Raising a lower bound for paired electrons, a few operators at a time: 6 electrons in 6 orbitals of V(O)H₂⁺ with its V–O bond stretched to 1.90 Å

V(O)H₂⁺, trigonal planar at the metal, with its V–O bond stretched from 1.59 to 1.90 Å. It lies in the yz plane. Bond lengths in Å: V–H4 1.68. We keep 6 electrons in 6 localized RHF/def2-SVP orbitals, and freeze the other 26. Filled in the mean field: 1 = σ(V–H4), 2 = py(O), 3 = πx(V–O). Empty: 4 = πx*(V–O), 5 = dxy(V), 6 = σ*(V–H4).

We keep only the states in which every orbital is empty or holds a pair (seniority zero), so that each orbital is a pseudospin. Let b_p remove the pair from orbital p, and n_p = b_p†b_p. Operators on different orbitals commute, b_p b_p = 0 and b_p b_p† = 1 − n_p. Then H = Σ ε_p n_p + Σ_(p<q) [V_pq n_p n_q + K_pq (b_p†b_q + b_q†b_p)], where ε is the energy of a pair, V the repulsion of two pairs and K the exchange integral. It is defined by these rounded values, in millihartree, and any others are zero.
ε1 = −3990, ε2 = −5162, ε3 = −5109, ε4 = −4507, ε5 = −4041, ε6 = −3600
V12 = 865, V13 = 1040, V14 = 1489, V15 = 1753, V16 = 1588, V23 = 2149, V24 = 1566, V25 = 1084, V26 = 1004, V34 = 1469, V35 = 1392, V36 = 1200, V45 = 2130, V46 = 1641, V56 = 1887
K12 = 5, K13 = 2, K14 = 8, K15 = 13, K16 = 160, K23 = 26, K24 = 11, K25 = 1, K26 = 26, K34 = 174, K35 = 7, K36 = 5, K45 = 20, K46 = 11, K56 = 12

E₀ is the lowest energy of this H for 3 pairs. Leaving out states can only raise the energy, so a lower bound for this H is not one for the whole active space. ⟨H⟩ is linear in the moments, the expectation values of normal-ordered products. As H is real, we can take the state to be real, so that a product and its adjoint have the same moment. Minimizing ⟨H⟩ over all values of the moments that meet a chosen set of necessary conditions is a semidefinite program, and gives a lower bound (the moment or sum-of-squares hierarchy, or bootstrap).

The conditions that we impose are:
- Products of occupations have the moments of some probability distribution over determinants with 3 pairs. Any other moment has the box bounds ±0.5.
- The square O†O has ⟨O†O⟩ ≥ 0 for every real combination O of the operators in a chosen basis, so that their moment matrix ⟨A†B⟩ is positive semidefinite. The basis can hold products of b, b† and n on up to two orbitals. The matrix has a block for each change in the number of pairs: b (with nb), b† (with nb†), b†b (with 1, n and nn), bb and b†b†. A moment enters the program when it first appears in H or in a condition, so a larger basis can bring new unknowns. So we test a candidate on the known part of its matrix, leaving out the operators whose products with it are new moments.

This H is small enough to diagonalize, so we do that first. To make a trial state, we take the main kets of the exact lowest state, and optimize and round their amplitudes. This trial state, which we don't normalize, gives an upper bound. Its kets list the orbitals that hold a pair.
ψ = 50|1 2 3⟩ − 17|1 2 4⟩ − 11|2 3 6⟩ + 4|2 4 6⟩ − |1 3 6⟩
Its energy is U ≈ −10300.277, and its correlation energy, counted from its first ket, is 93. The orbitals hold 1.91, 2.00, 1.79, 0.21, 0.00 and 0.09 electrons. By the gap we mean U minus the lower bound, and by a gain or loss a rise or fall of the lower bound. We also use E₀ to judge our progress and decide when to stop.

We start with an empty basis. The bound is then −10688.

At each step we look for single operators or small groups that would rule out the current minimizer, and shortlist them, mainly by cheap estimates that use ψ. We try each candidate by solving again, and keep the one that raises the bound most per operator. Those that we show or work through are picked afterwards: the winner, and a sample that favours large gains and violations. Choices are made before rounding, and ties or very near ties are broken arbitrarily. Gains, losses and computed bounds follow from the rounded gaps, so a very small gain or loss shows as zero. Moments, matrix entries, weights and other diagnostics are each rounded from unrounded values, so they can disagree in the last digits, or show as zero when small. Numbers are computed in floating point unless they are called proved. Proved bounds are rounded outwards, and the windows between them come from the printed numbers, as do percentages. By the minimizer we mean the optimal moments, taken near their analytic centre if they aren't unique.

The dual solution is a certificate: it writes ⟨H⟩ as the bound plus nonnegative terms, such as weighted squares. A term's slack is its value in ψ, so the slacks add up to the gap and show where the bound, or ψ, falls short. In a tight certificate, an operator's square can therefore have a large weight only if the operator nearly annihilates ψ. A certificate's split into squares isn't unique, so squares that we quote in different places can come from different splits.

Step 1. The gap is 388. We try 12 candidates, and show 9.
Terms with most slack, taking at most one from each block: 320(0.5 + ⟨b1†b6⟩) has 92; 348(0.5 + ⟨b3†b4⟩) has 68; 468⟨n1n2n4⟩ has 46.
(a) The minimizer has ⟨b1†b6⟩ = −0.5 (−0.21 in ψ; coefficient 320 in ⟨H⟩, counting every term with this moment), ⟨n1⟩ = 1, ⟨n6⟩ = 0 and ⟨n1n6⟩ = 0. For O = b1†b6 + 0.4 n1,
⟨O†O⟩ = [⟨n6⟩ − ⟨n1n6⟩] + 0.16⟨n1⟩ + 0.8⟨b1†b6⟩ = 0.00 + 0.16 − 0.40 = −0.24, against 0.030 in ψ.
Adding n1 and b1†b6 would constrain ⟨b1†b6⟩, whose box-bound term has slack 92. They gain 125.
(b) For O = n6b1† + 0.4 b6†,
⟨O†O⟩ = [⟨n6⟩ − ⟨n1n6⟩] + 0.16[1 − ⟨n6⟩] + 0.8⟨b1†b6⟩ = 0.00 + 0.16 − 0.40 = −0.24, against 0.030 in ψ.
Adding b6† and n6b1† would constrain ⟨b1†b6⟩, whose box-bound term has slack 92. They gain 125.
(c) For O = b1†b6 + 0.4,
⟨O†O⟩ = [⟨n6⟩ − ⟨n1n6⟩] + 0.16 + 0.8⟨b1†b6⟩ = 0.00 + 0.16 − 0.40 = −0.24, against 0.038 in ψ.
Adding the constant and b1†b6 would constrain ⟨b1†b6⟩, whose box-bound term has slack 92. They gain 123.
Gains from other candidates: b1 and b6 → 125; b3, b4 and b5 → 144; b4, b5 and b6 → 43; b1†, b2† and b3† → 33; b1† and n1b6† → 115; n1b6† and n6b1† → 125.
We keep n1 and b1†b6. To see why b1†b6 and n1 go together, note that b1†b6|2 3 6⟩ = n1|1 2 3⟩. These kets have amplitudes −11 and 50 in ψ, so they cancel in b1†b6 + 0.22 n1. Its square averages to 0.00004 in ψ, against 0.047 for b1†b6 alone. The new certificate has n1 in the square of b1†b6 + 0.22 n1, with weight 724, and its cross terms with n1 supply all of the coefficient 320 of ⟨b1†b6⟩ in ⟨H⟩.

In tables, O combines the new operators, and perhaps some already in the basis, so that its square has a negative average at the minimizer.

Step 2. The gap is 263.1. We try 12 candidates, and show 7.
The off-diagonal moments that lower the minimizer's energy most, relative to ψ, are ⟨b3†b4⟩ = −0.5 (−0.31 in ψ; coefficient 348 in ⟨H⟩), ⟨b2†b3⟩ = −0.5 (0.00 in ψ; coefficient 52 in ⟨H⟩) and ⟨b2†b6⟩ = −0.5 (−0.02 in ψ; coefficient 52 in ⟨H⟩).
The minimizer has ⟨b3†b4⟩ = −0.5 (−0.31 in ψ; coefficient 348 in ⟨H⟩), ⟨n4⟩ = 0 (0.10 in ψ), ⟨n3⟩ = 1 and ⟨n3n4⟩ = 0. For O = b3†b4 + 0.4 n3,
⟨O†O⟩ = [⟨n4⟩ − ⟨n3n4⟩] + 0.16⟨n3⟩ + 0.8⟨b3†b4⟩ = 0.00 + 0.16 − 0.40 = −0.24, against 0.003 in ψ.
Adding n3 and b3†b4 would bring in the new moments ⟨n1b3†b4⟩, ⟨n3b1†b6⟩ and ⟨b1†b4†b3b6⟩, and constrain ⟨b3†b4⟩, whose box-bound term has slack 68. They gain 116.1, though neither helps alone.
Other candidates:
add | O | ⟨O†O⟩ | in ψ | gain
b1†b5 | b1†b5 + 0.4 n1 | −0.25 | 0.15 | 12.9
b3, b4 | b4 + 0.4 b3 | −0.24 | 0.003 | 116.1
b1†, b2†, b3† | b1† + b2† + b3† | −3.0 | 0.16 | 33.0
b3†, n3b4† | b3† + 0.4 n3b4† | −0.24 | 0.003 | 116.1
b4†, n4b3† | n4b3† + 0.4 b4† | −0.24 | 0.003 | 116.1
n3b4†, n4b3† | n4b3† + 0.4 n3b4† | −0.24 | 0.003 | 116.1
We keep n3 and b3†b4. Note that b3†b4|1 2 4⟩ = n3|1 2 3⟩. These kets have amplitudes −17 and 50 in ψ, so they cancel in b3†b4 + 0.34 n3. Its square averages to 0.0001 in ψ, against 0.10 for b3†b4 alone. The new certificate has n3 in the square of b3†b4 + 0.33 n3, with weight 526, and its cross terms with n3 supply all of the coefficient 348 of ⟨b3†b4⟩ in ⟨H⟩.

Step 3. The gap is 147.0. We try 15 candidates, and show 9.
Terms with most slack: 52(0.5 + ⟨b2†b3⟩) has 26; 52(0.5 + ⟨b2†b6⟩) has 25.
Off the diagonal, the energy is lowered most by ⟨b2†b3⟩ = −0.5 (0.00 in ψ; coefficient 52 in ⟨H⟩), ⟨b2†b6⟩ = −0.5 (−0.02 in ψ; coefficient 52 in ⟨H⟩), ⟨b4†b5⟩ = −0.5 (0.00 in ψ; coefficient 40 in ⟨H⟩) and ⟨b1†b5⟩ = −0.5 (0.00 in ψ; coefficient 26 in ⟨H⟩).
The minimizer has ⟨b4†b6⟩ = −0.5 (0.00 in ψ; coefficient 22 in ⟨H⟩), ⟨b2†b4⟩ = −0.5 (0.00 in ψ; coefficient 22 in ⟨H⟩), ⟨b2†b6⟩ = −0.5 (−0.02 in ψ; coefficient 52 in ⟨H⟩), ⟨n2⟩ = 1, ⟨n4⟩ = 0.10 and ⟨n6⟩ = 0.05. For O = b4 + b6 + 0.6 b2,
⟨O†O⟩ = ⟨n4⟩ + ⟨n6⟩ + 0.36⟨n2⟩ + 2⟨b4†b6⟩ + 1.2⟨b2†b4⟩ + 1.2⟨b2†b6⟩ = 0.10 + 0.05 + 0.36 − 1.00 − 0.60 − 0.60 = −1.69, against 0.49 in ψ.
Adding b2, b4 and b6 would constrain ⟨b2†b6⟩, ⟨b2†b4⟩ and ⟨b4†b6⟩, whose box-bound terms have slack 25 + 11 + 11 = 47. They gain 30.5.
Other candidates:
add | O | ⟨O†O⟩ | in ψ | gain
1, b2†b3 | b2†b3 + 0.4 | −0.24 | 0.16 | 25.8
b1†b3 | b1†b3 + 0.4 n1 | −0.25 | 0.19 | 2.0
b3†b1 | b3†b1 + 0.8 n3 − 0.6 n1 | −0.69 | 0.19 | 2.0
b3†b2 | b3†b2 + 0.5 n3 | −0.18 | 0.33 | 12.3
b3†b5 | b3†b5 + 0.4 n3 | −0.26 | 0.14 | 7.0
b4, b5, b6 | b5 + b6 + 0.9 b4 | −2.7 | 0.13 | 41.4
b3†, n3b2† | n3b2† + 0.9 b3† | −0.82 | 0.085 | 25.8
n2b3†, n3b2† | n3b2† + 0.9 n2b3† | −0.82 | 0.085 | 25.8
We keep b4, b5 and b6.

Step 4. The gap is 105.6. We try 19 candidates, and show 10.
Slack in each block or other part of the certificate, leaving out any that rounds to zero: box bounds 103, determinants 1, b 2.
(a) The minimizer has ⟨b2†b3⟩ = −0.5 (0.00 in ψ; coefficient 52 in ⟨H⟩), ⟨n2⟩ = 1, ⟨n3⟩ = 0.90 and ⟨n2n3⟩ = 0.90. For O = b3†b2 + 0.5 n3,
⟨O†O⟩ = [⟨n2⟩ − ⟨n2n3⟩] + 0.25⟨n3⟩ + ⟨b2†b3⟩ = 0.100 + 0.225 − 0.500 = −0.175, against 0.33 in ψ.
Adding b3†b2 would bring in the new moments ⟨n1b2†b3⟩, ⟨b1†b2†b3b6⟩ and ⟨n3b2†b4⟩, and constrain ⟨b2†b3⟩ and ⟨b2†b4⟩, whose box-bound terms have slack 26 + 11 = 37. It gains 12.2.
(b) The minimizer has ⟨b1†b5⟩ = −0.5 (0.00 in ψ; coefficient 26 in ⟨H⟩), ⟨b2†b5⟩ = −0.5 (0.00 in ψ; coefficient 2 in ⟨H⟩), ⟨b3†b5⟩ = −0.5 (0.00 in ψ; coefficient 14 in ⟨H⟩), ⟨n1⟩ = 0.95, ⟨n5⟩ = 0.00, ⟨b1†b2⟩ = −0.5 and ⟨b1†b3⟩ = −0.5. For O = b5 + 0.6 b1 + 0.6 b2 + 0.6 b3,
⟨O†O⟩ = ⟨n5⟩ + 0.36⟨n1⟩ + 0.36⟨n2⟩ + 0.36⟨n3⟩ + 1.2⟨b1†b5⟩ + 1.2⟨b2†b5⟩ + 1.2⟨b3†b5⟩ + 0.72⟨b1†b2⟩ + 0.72⟨b1†b3⟩ + 0.72⟨b2†b3⟩ = 1.03 (diagonal) − 2.88 (cross terms) = −1.85, against 1.0 in ψ.
Adding b1, b2 and b3 would constrain ⟨b2†b3⟩, ⟨b2†b6⟩, ⟨b1†b5⟩, ⟨b2†b4⟩ and 6 more, whose box-bound terms have slack 26 + 25 + 13 + 11 + 28 = 103. They gain 80.1, and separately they gain 19.1, 21.9 and 13.0.
Gains from other candidates: b1†b3 → 2.0; b3†b5 → 6.9; b1 → 19.1; b1 and b3 → 35.4; b2 → 21.9; b2 and b3 → 43.2; b3 → 13.0; b2†, b3† and b6† → 53.4.
We keep b1, b2 and b3.

Step 5. The gap is 25.47. We try 27 candidates, and show 10.
Slack by part: box bounds 21.4, determinants 0.5, b 3.6.
(a) The minimizer has ⟨b2†b3⟩ = −0.5 (0.00 in ψ; coefficient 52 in ⟨H⟩), ⟨n2⟩ = 1, ⟨n3⟩ = 0.90 and ⟨n2n3⟩ = 0.90. For O = b3 − 0.9 n2b3 + 0.4 b2,
⟨O†O⟩ = ⟨n3⟩ + 0.81⟨n2n3⟩ + 0.16⟨n2⟩ − 1.8⟨n2n3⟩ + 0.8⟨b2†b3⟩ = 0.90 + 0.73 + 0.16 − 1.62 − 0.40 = −0.23, against 0.17 in ψ.
Adding n2b3 would bring in 4 new moments. It gains 20.41.
(b) The minimizer has ⟨b1†b2⟩ = 0.48 (0.00 in ψ; coefficient 10 in ⟨H⟩), ⟨n1⟩ = 0.94 and ⟨n1n2⟩ = 0.94. For O = b1 − 0.9 n2b1 − 0.4 b2,
⟨O†O⟩ = ⟨n1⟩ + 0.81⟨n1n2⟩ + 0.16⟨n2⟩ − 1.8⟨n1n2⟩ − 0.8⟨b1†b2⟩ = 0.94 + 0.76 + 0.16 − 1.69 − 0.38 = −0.21, against 0.17 in ψ.
Adding n2b1 would bring in 4 new moments. It gains 0.76. The new minimizer satisfies this square mainly by moving ⟨b1†b2⟩ from 0.48 to 0.01.
(c) The minimizer has ⟨b1†b3⟩ = 0.45 (0.00 in ψ; coefficient 4 in ⟨H⟩) and ⟨n1n3⟩ = 0.90. For O = b1†b3 − 0.4 n1,
⟨O†O⟩ = [⟨n3⟩ − ⟨n1n3⟩] + 0.16⟨n1⟩ − 0.8⟨b1†b3⟩ = 0.00 + 0.15 − 0.36 = −0.21, against 0.19 in ψ.
Adding b1†b3 would bring in the new moment ⟨n1b3†b6⟩. It gains 0.80. The new minimizer satisfies this square mainly by moving ⟨b1†b3⟩ from 0.45 to 0.00.
Gains from other candidates: the constant and b2†b3 → 21.80; b3†b1 → 0.74; n1b3 → 0.74; n1b4 → 0.72; n3b1 → 0.53; b3† and n3b2† → 21.80; n2b3† and n3b2† → 21.80.
We keep n2b3. Note that n2b3|1 2 3⟩ = b3|1 2 3⟩. So this ket of ψ is annihilated by n2b3 − b3. Its square averages to 0.0003 in ψ, against 0.90 for n2b3 alone. The new certificate has n2b3 in the square of b3 − n2b3 + 0.06 b2 + …, with weight 369.

Step 6. The gap is 5.06. We try 31 candidates, and show 8.
Slack by part: box bounds 1.9, determinants 0.4, b†b 0.1, b 2.7.
add | O | ⟨O†O⟩ | in ψ | gain
1, b1†b2, b3†b2 | b1†b2 − 0.8 b3†b2 − 0.4 | −1.0 | 0.27 | 1.50
1, b2†b1 | b2†b1 − 0.4 | −0.24 | 0.16 | 0.99
b1†b3 | b1†b3 − 0.4 n1 | −0.23 | 0.19 | 0.89
b3†b1 | b3†b1 − 0.8 n3 + 0.6 n1 | −0.66 | 0.19 | 0.82
n1b3 | n2b3 − 0.9 n1b3 − 0.5 b1 | −0.25 | 0.29 | 0.83
n1b4 | n1b4 + 0.3 b3 | −0.052 | 0.0051 | 0.93
n3b2 | b3 − n2b3 + 0.5 b2 − 0.5 n3b2 | −0.030 | 0.026 | 1.39
b1†, b2† | b2† − 0.9 b1† | −0.85 | 0.031 | 0.99
We keep n3b2. The new certificate has n3b2 in the square of b3 − n2b3 + 0.11 b2 − 0.11 n3b2, with weight 206.

Step 7. The gap is 3.67. We try 32 candidates, and show 9.
Slack by part: box bounds 1.90, determinants 0.47, b†b 0.01, b 1.29.
(a) The minimizer has ⟨n3b2†b6⟩ = −0.143 (−0.02 in ψ; coefficient 0 in ⟨H⟩), ⟨n6⟩ = 0.056, ⟨n2n3⟩ = 0.90 and ⟨n2n6⟩ = 0.056. For O = b6 − 0.8 n2b6 + 0.2 n3b2,
⟨O†O⟩ = ⟨n6⟩ + 0.64⟨n2n6⟩ + 0.04⟨n2n3⟩ − 1.6⟨n2n6⟩ + 0.4⟨n3b2†b6⟩ = 0.0560 + 0.0358 + 0.0360 − 0.0896 − 0.0572 = −0.0190, against 0.031 in ψ.
Adding n2b6 would bring in the new moments ⟨n2b1†b6⟩, ⟨n2b4†b6⟩ and ⟨n2b5†b6⟩. It gains 0.96.
(b) The minimizer has ⟨n3b1†b2⟩ = 0.5 (0.00 in ψ; coefficient 0 in ⟨H⟩), ⟨n1⟩ = 0.94, ⟨n3⟩ = 0.90 and ⟨n1n2⟩ = 0.94. For O = b2†b1 − 0.4 n3,
⟨O†O⟩ = [⟨n1⟩ − ⟨n1n2⟩] + 0.16⟨n3⟩ − 0.8⟨n3b1†b2⟩ = 0.00 + 0.14 − 0.40 = −0.26, against 0.14 in ψ.
Adding b2†b1 would bring in the new moment ⟨b1†b3†b2b4⟩. It gains 0.49.
(c) The minimizer has ⟨n1n4⟩ = 0.047 (0.10 in ψ), ⟨n1n3⟩ = 0.90 and ⟨n1b3†b4⟩ = −0.30. For O = b1b4 + 0.3 b1b3,
⟨O†O⟩ = ⟨n1n4⟩ + 0.09⟨n1n3⟩ + 0.6⟨n1b3†b4⟩ = 0.047 + 0.081 − 0.180 = −0.052, against 0.0014 in ψ.
Adding b1b3 and b1b4 gains 0.38.
Gains from other candidates: b1†b3 → 0.95; b3†b1 → 0.87; n1b3 → 0.87; b1† and b2† → 0.94; b1† and n1b2† → 0.94; b1†b4† and b3†b6† → 0.36.
We keep n2b6.

Step 8. The gap is 2.706. We try 32 candidates, and show 8.
Slack by part: box bounds 0.95, determinants 0.44, b†b 0.01, b 1.31.
Terms with most slack: 1.9(0.5 − ⟨n2b1†b3⟩) has 0.9; the square of b6 + 0.93 b4 + 0.68 b3 − 0.37 n2b3 + … with weight 211 has 0.8.
(a) The minimizer has ⟨n2b1†b3⟩ = 0.5 (0.00 in ψ; coefficient 0 in ⟨H⟩), ⟨n2⟩ = 1.00, ⟨n1n2⟩ = 0.95 and ⟨n2n3⟩ = 0.90. For O = n2b1† − 0.9 n2b3†,
⟨O†O⟩ = [⟨n2⟩ − ⟨n1n2⟩] + 0.81[⟨n2⟩ − ⟨n2n3⟩] − 1.8⟨n2b1†b3⟩ = 0.05 + 0.08 − 0.90 = −0.77, against 0.13 in ψ.
Adding n2b1† and n2b3† gains 0.824.
(b) The minimizer has ⟨b1†b3⟩ = 0.50 (0.00 in ψ; coefficient 4 in ⟨H⟩), ⟨n1⟩ = 0.95, ⟨n3⟩ = 0.90 and ⟨n1n3⟩ = 0.90. For O = b1†b3 − 0.4 n1,
⟨O†O⟩ = [⟨n3⟩ − ⟨n1n3⟩] + 0.16⟨n1⟩ − 0.8⟨b1†b3⟩ = 0.00 + 0.15 − 0.40 = −0.25, against 0.19 in ψ.
Adding b1†b3 would bring in the new moment ⟨n1b3†b6⟩. It gains 0.938.
(c) For O = n3b1† − 0.9 n2b3†,
⟨O†O⟩ = [⟨n3⟩ − ⟨n1n3⟩] + 0.81[⟨n2⟩ − ⟨n2n3⟩] − 1.8⟨n2b1†b3⟩ = 0.00 + 0.08 − 0.90 = −0.82, against 0.13 in ψ.
Adding n3b1† and n2b3† gains 0.932.
Gains from other candidates: b3†b1 → 0.856; n1b3 → 0.849; n1b4 → 0.898; b3† and n2b1† → 0.824; b1†b4† and b3†b6† → 0.313.
We keep b1†b3. The new certificate has b1†b3 in the square of b1†b3 − 0.18 n1 + 0.18 n3, with weight 5.4.

With 14 operators added, the bound is −10302.045 and the gap is 1.768. We stop here to keep the program small.

Gains from completing one block: b†b → 1.438; b → 0.844; b† → 1.437; bb → 0.244; b†b† → 0.564.
Putting every allowed operator into the basis would leave a gap of 0.330.

To see which of the first 7 choices still matter, we take each out of the final basis in turn:
operators | gain when added | loss if removed now
n1, b1†b6 | 125 | 0.938
n3, b3†b4 | 116.1 | 0.824
b4, b5, b6 | 41.4 | 117.4
b1, b2, b3 | 80.1 | 101.8
n2b3 | 20.41 | 13.17
n3b2 | 1.39 | 1.56
n2b6 | 0.96 | 0.953

For a proof in whole numbers, we take the conditions that we chose, and leave out operators or split blocks wherever that loses little. We then search for whole numbers near their sum-of-squares certificate for 4⟨H⟩, by lattice reduction and simulated annealing. Each Gram matrix Z below is given by its lower triangle. It is positive semidefinite, since in Gaussian elimination every pivot is positive, and so Σ Z_AB ⟨A†B⟩ ≥ 0.

b3†b4: 892
n3: 294 98
b1†b3: −15 0 26
n1: 0 −1 −4 1
Pivots: 892, 1.1, 3.5, 0.02

b6: 3292
b5: 48 2163
b4: 44 80 1200
b3: 20 28 402 930
n2b3: 0 0 0 −795 795
n2b6: −441 0 0 0 0 460
b1: 640 52 32 12 0 0 144
b2: 104 4 44 104 −89 −19 20 15
n3b2: 0 0 0 −88 88 0 0 −10 10
Pivots: 3292, 2162, 1196, 795, 0.32, 399, 0.07, 0.10, 0.03

Subtract the averages of all these from 4⟨H⟩. For example, these coefficients of 4⟨H⟩ split as follows:
⟨b1†b2⟩: 40 = 40 (b)
⟨b1†b3⟩: 16 = −8 (b†b) + 24 (b)
⟨b1†b4⟩: 64 = 64 (b)
⟨b1†b5⟩: 104 = 104 (b)
⟨b1†b6⟩: 1280 = 1280 (b)
⟨b2†b3⟩: 208 = 208 (b)
⟨b2†b4⟩: 88 = 88 (b)
⟨b2†b6⟩: 208 = 208 (b)
⟨b3†b4⟩: 1392 = 588 (b†b) + 804 (b)
The part of the remainder that has only occupations is −16105⟨n1⟩ − 20663⟨n2⟩ − 21490⟨n3⟩ − 20120⟨n4⟩ − 18327⟨n5⟩ − 17692⟨n6⟩ + 3460⟨n1n2⟩ + 4188⟨n1n3⟩ + 5956⟨n1n4⟩ + 7012⟨n1n5⟩ + 6352⟨n1n6⟩ + 9401⟨n2n3⟩ + 6264⟨n2n4⟩ + 4336⟨n2n5⟩ + 4438⟨n2n6⟩ + 6768⟨n3n4⟩ + 5568⟨n3n5⟩ + 4800⟨n3n6⟩ + 8520⟨n4n5⟩ + 6564⟨n4n6⟩ + 7548⟨n5n6⟩.
Its lowest values on determinants are −41209 on n1n2n3, −41209 on n2n4n6, −41208 on n1n2n4, −41206 on n2n3n6, −41175 on n2n3n5 and −41170 on n3n4n6.
Every other moment cancels.
So E₀ ≥ −41209/4. The computed bound was −10302.045, so this shorter proof gives up 0.205.

With the trial state, we have proved −10302.250 ≤ E₀ ≤ −10300.276, a window of 1.974, or 2.1% of ψ's correlation energy. Our earlier diagonalization gave E₀ ≈ −10300.607, so the lower bound is off by 1.643 and the upper by 0.331.